A band-filling lower bound for the Hubbard model on the sodalite net at n = 1/4

Spin-½ electrons move on an infinite three-dimensional lattice with sites A, B, C, D, E and F in each cell. Each cell's bonds, with the far end's cell offset in brackets, are A–B, A–C, B–D, C–E, D–F, E–F, A–E(1,0,0), B–F(1,0,0), C–B(0,1,0), E–D(0,1,0), D–A(0,0,1), F–C(0,0,1). Each site has four bonds.

  H = −Σ_bonds t T_ij + Σ_sites U d_i,

with T_ij = Σ_σ (c†_iσ c_jσ + h.c.), n_i = n_i↑ + n_i↓ and d_i = n_i↑ n_i↓. Here t = 1 and U = 4. There are n = 1/4 electrons per site, or 3/2 per cell, and e is the ground-state energy per site. How well does Pauli's principle for the Hubbard operators bound e?

Bounds are rounded outwards (lower ones down, upper ones up). Gaps come from the printed numbers.

All sites are equivalent, so a ground state averaged over lattice symmetries and spin rotations has ⟨n_iσ⟩ = 1/8. Split c_σ into ξ_σ = c_σ(1 − n_−σ) and η_σ = c_σ n_−σ. Their mean anticommutators are 7/8 and 1/8, with no cross term. On a site Σ_σ η†η = 2d and ξ†η = 0, so for any μ and λ, H − μN is a quadratic form in (ξ, η). Each level ε of the hopping matrix gives it the block [[ε − μ, ε − λ], [ε − λ, ε − μ + 2]]. Since 0 ≤ A†A ≤ {A, A†} for any sum A of these operators, the matching block of occupations lies between 0 and diag(7/8, 1/8). Its least energy f is the sum of the negative eigenvalues of that diagonal matrix times the form's block. They solve E² − τE + D = 0, with τ the product's trace and D its determinant. With both spins,
  e ≥ 0.25μ + 2 avg f(ε),
where avg is the mean over the levels.

At wave vector k the levels solve ε⁶ − 12ε⁴ + (4 cos k₁ + 4 cos k₂ + 4 cos k₃ + 4 cos(k₁ + k₂ + k₃))ε³ + (24 − 8 cos(k₁ + k₂) − 8 cos(k₁ + k₃) − 8 cos(k₂ + k₃))ε² − 8 + 2 cos 2k₁ + 8 cos(k₁ + k₂) + 8 cos(k₁ + k₃) − 4 cos(k₁ − k₃) − 4 cos(k₁ − k₂) + 2 cos 2k₂ + 8 cos(k₂ + k₃) − 4 cos(k₂ − k₃) + 2 cos 2k₃ − 4 cos(2k₁ + k₂ + k₃) − 4 cos(k₁ + 2k₂ + k₃) − 4 cos(k₁ + k₂ + 2k₃) + 2 cos(2k₁ + 2k₂ + 2k₃) = 0. Let w sum the products of t over the walks of j steps from A to each site. By j:
    1: 1 on D(0,0,−1), B, C, E(1,0,0). Σw² = 4.
    2: 4 on A; 2 on F(0,0,−1), F(1,0,0); 1 on E(0,−1,−1), C(0,−1,0), B(0,0,−1), D, E, B(0,1,0), C(1,0,0), D(1,1,0). Σw² = 32.
    3: 8 on 4 sites; 2 on 12 sites; 1 on 8 sites. Σw² = 312.
    4: 32 on A; 20 on F(0,0,−1), F(1,0,0); 13 on 8 sites; 4 on A(−1,0,−1), A(1,0,1); 3 on 16 sites; 2 on 8 sites; 1 on 8 sites. Σw² = 3392.
    5: 78 on 4 sites; 32 on 4 sites; 30 on 8 sites; 20 on 8 sites; 6 on 4 sites; 5 on 8 sites; 4 on 16 sites; 3 on 16 sites; 1 on 8 sites. Σw² = 39584.
    6: 312 on A; 216 on F(0,0,−1), F(1,0,0); 160 on 8 sites; 68 on A(−1,0,−1), A(1,0,1); 60 on 16 sites; 44 on 4 sites; 40 on 4 sites; 28 on 8 sites; 16 on 4 sites; 8 on 18 sites; 6 on 12 sites; 4 on 32 sites; 1 on 8 sites. Σw² = 485848.
The moment M_j = avg ε^j is (−1)^j w at the start, and M_2j = Σw². So M_2 = 4, M_4 = 32, M_6 = 312 and M_8 = 3392, and odd ones vanish.

A site's |t| add up to 4, so x = ε/4 lies in [−1, 1], and any polynomial p(x) ≤ f there gives a bound. It suffices that p ≤ 0, p ≤ τ and p² − τp + D ≥ 0, which exact root isolation confirms. The mean of x^j is M_j/4^j.
  μ = −4, λ = −4: τ = ε + 4.25, D = 0.21875ε + 0.875, p = −0.001, and −1 + 2(−0.001) gives e ≥ −1.0020.
  μ = −2.4, λ = −3.2: τ = ε + 2.65, D = 0.04375ε + 0.035, p = −0.834x⁴ + 0.797x³ − 0.02x² − 0.081x − 0.01, and −0.6 + 2(−0.01 − 0.02 × 0.25 − 0.834 × 0.125) gives e ≥ −0.8385.
  μ = −2.7, λ = −3.2: τ = ε + 2.95, D = 0.109375ε + 343/1280, p = −0.762x⁶ + 1.05x⁵ − 0.12x⁴ − 0.269x³ + 0.051x² + 0.016x − 0.004, and −0.675 + 2(−0.004 + 0.051 × 0.25 − 0.12 × 0.125 − 0.762 × 39/512) gives e ≥ −0.8036.
For the last, with each entry rounded from its exact value:
ε | τ | D | roots | f | p
−4 | −1.050 | −0.170 | −1.192, 0.142 | −1.192 | −1.632
−3 | −0.050 | −0.060 | −0.272, 0.222 | −0.272 | −0.297
−2 | 0.950 | 0.049 | 0.055, 0.895 | 0 | −0.018
−1 | 1.950 | 0.159 | 0.085, 1.865 | 0 | −0.002
0 | 2.950 | 0.268 | 0.094, 2.856 | 0 | −0.004
1 | 3.950 | 0.377 | 0.098, 3.852 | 0 | −0.001
2 | 4.950 | 0.487 | 0.100, 4.850 | 0 | −0.003
3 | 5.950 | 0.596 | 0.102, 5.848 | 0 | −0.001
4 | 6.950 | 0.705 | 0.103, 6.847 | 0 | −0.038

Upper bounds come from trial states. Uncorrelated sites, filled at random so as to minimize just the on-site terms, have energy 0. A Hartree–Fock state with no appreciable local spins and about equal densities on all sites gives e ≤ −0.7157. Separate rods holding 3/4 of the bonds, in matrix-product states of bond dimension 50, give e ≤ −0.6301. A gap is the distance from a lower bound to −0.7157, relative to the energy 0.7157 gained over the uncorrelated sites.

Higher degrees use longer walks:
highest degree allowed | μ | λ | lower bound | gap | seconds
2 | −4 | −4 | −1.0020 | 40% | 0.1
4 | −2.4 | −3.2 | −0.8385 | 17% | 0.1
6 | −2.7 | −3.2 | −0.8036 | 12% | 0.1
8 | −2.51 | −3.15 | −0.7924 | 11% | 0.1
12 | −2.51 | −3.04 | −0.7795 | 8.9% | 0.3
16 | −2.53 | −3 | −0.7762 | 8.5% | 0.4
24 | −2.54 | −2.95 | −0.7736 | 8.1% | 0.8

Bounding the two parts of H separately gives −0.7874 for the free band (at degree 24) and 0 for the on-site term, a gap of 10%. With λ = μ, so that no multiple of ξ†η = 0 is added to H − μ Σ c†c, degree 24 gives −0.7823 in place of −0.7736.

Anderson's bound instead spreads one cell of H − μN over equivalent terms of an operator h on the sites A000 B000 C100 E100 F100 D110, numbered from 1, and takes its lowest level over all particle numbers. Sites are named by position, so B100 is site B of cell (1,0,0). The best weights, at μ = −3.52, round to
  h = −2.39(T_12 + T_25)/2 − 5.34(T_14 + T_45)/2 − 4.27(T_34 + T_46)/2 + 7.73(d_1 + d_5)/2 + 2.25 d_2 + 4.09(d_3 + d_6)/2 + 9.93 d_4 + 6.78(n_1 + n_5)/2 + 2.07 n_2 + 3.63(n_3 + n_6)/2 + 8.64 n_4.
With 0, 1, 2, … electrons the lowest levels are about 0.00, −0.487, −0.489, 1.10, 3.05, 5.93, 9.60, 13.70, 18.90, 25.26, 32.21, 46.00, 66.24. The proved minimum gives e ≥ [−0.4890 − 3.52 × 1.5]/6 = −0.9615. A separate certificate, not shown, has less rounded coefficients, and its own minimum over all particle numbers gives −0.9614.
Below, U varies, and new upper bounds are from mean-field states.
U | separate parts | degree 24 | cluster | upper bound
1 | −0.7874 | −0.7778 | −0.9875 | −0.7626
2 | −0.7874 | −0.7746 | −0.9771 | −0.7469
4 | −0.7874 | −0.7736 | −0.9614 | −0.7157
8 | −0.7874 | −0.7726 | −0.9416 | −0.6569
16 | −0.7874 | −0.7716 | −0.9226 | −0.6538
The cluster never beats the degree-24 bound here.

Result: −0.7736 ≤ e ≤ −0.7157, a gap of 8.1%. The lower bound comes from band filling at degree 24, by a separate certificate that is not shown.